Three lower bounds compared for a Morse-like well

A particle on the line has H = −d²/dx² + V with V = 9e^(−4x) − 16e^(−x) (ħ²/2m = 1). E₀ is its lowest energy. Bound E₀ by a solvable potential, by a factorization and by Temple's inequality.

Bounds are rounded outwards (lower ones down, upper ones up). Gaps, percentages and ratios of misses come from the rounded numbers as printed.

Put y = e^(−x) > 0, so that y′ = −y and V = 9y⁴ − 16y.

The Morse potential V₀ = 225y²/16 − 45y/2 has levels eₙ = −(5/2 − n)² for n < 5/2, and a continuum from 0. Since
  V − V₀ + 153/512 = 9y⁴ − 225y²/16 + 13y/2 + 153/512 = (y − 3/4)²(9y² + 27y/2 + 1/3) + (19/24)(y − 3/8)² ≥ 0
min–max gives E₀ ≥ −25/4 − 153/512 = −3353/512.

For real W(x), integrating ‖ψ′ + Wψ‖² by parts gives H = A†A + U, with A = d/dx + W and U = V + W′ − W². As A†A ≥ 0, E₀ ≥ inf U, and a number lies under U if the difference can be written with no negative term. With W = by² + a, U = (9 − b²)y⁴ − (2ab + 2b)y² − 16y − a², and inf U is largest near a = 1.15 and b = −3.00. For W = 1 − 3y²,
  W′ = 6y² and W² = 9y⁴ − 6y² + 1
  U = 12y² − 16y − 1
  U + 19/3 = 12y² − 16y + 16/3 = 12(y − 2/3)² ≥ 0
so E₀ ≥ −19/3 > −6.334.

Let E₁ be the bottom of the rest of the spectrum. The Morse potential V₀ = 16y² − 24y has levels eₙ = −(5/2 − n)² for n < 5/2, and a continuum from 0. Since
  V − V₀ + 1/3 = 9y⁴ − 16y² + 8y + 1/3 = y(y − 4/5)²(9y + 72/5) + (32/25)(y − 19/40)² + 167/3750 ≥ 0
min–max gives E₁ ≥ −9/4 − 1/3 = −31/12 > −8/3. If E₁ ≥ ρ, then (H − E₀)(H − ρ) ≥ 0, so a state of mean energy η < ρ and variance σ² gives Temple's bounds η − σ²/(ρ − η) ≤ E₀ ≤ η.

For ψ = φ = y^(7/2) e^(−6y), (H + 49/4)ψ = (9y⁴ − 36y² + 32y)φ. Averaging over the normalized φ², ⟨yⁿ⁺¹⟩/⟨yⁿ⟩ = (n + 7)/12, so ⟨y⟩ = 7/12, ⟨y²⟩ = 7/18, ⟨y³⟩ = 7/24, ⟨y⁴⟩ = 35/144, ⟨y⁵⟩ = 385/1728, ⟨y⁶⟩ = 385/1728 and ⟨y⁸⟩ = 35035/124416. Then
  (ψ, (H + 49/4)ψ) = ⟨9y⁴ − 36y² + 32y⟩ = 35/16 − 14 + 56/3 = 329/48
  ‖(H + 49/4)ψ‖² = ⟨81y⁸ − 648y⁶ + 576y⁵ + 1296y⁴ − 2304y³ + 1024y²⟩ = 35035/1536 − 1155/8 + 385/3 + 315 − 672 + 3584/9 = 221137/4608
so η = −49/4 + 329/48 = −259/48 and σ² = 221137/4608 − (329/48)² = 4655/4608. Thus E₀ ≥ −259/48 − (4655/4608)/(−8/3 + 259/48) = −24171/4192 > −5.766.

So −5.766 ≤ E₀ ≤ −5.395, a gap of 10% of the zero-point energy (3.71). Numerically (uncertified) E₀ ≈ −5.4479. On the same scale the lower bounds −6.549, −6.334 and −5.766 miss it by 30%, 24% and 8.6%, and the upper by 1.4%. Here Temple's inequality comes 0.8861/0.3181 ≈ 2.8 times closer than the factorization.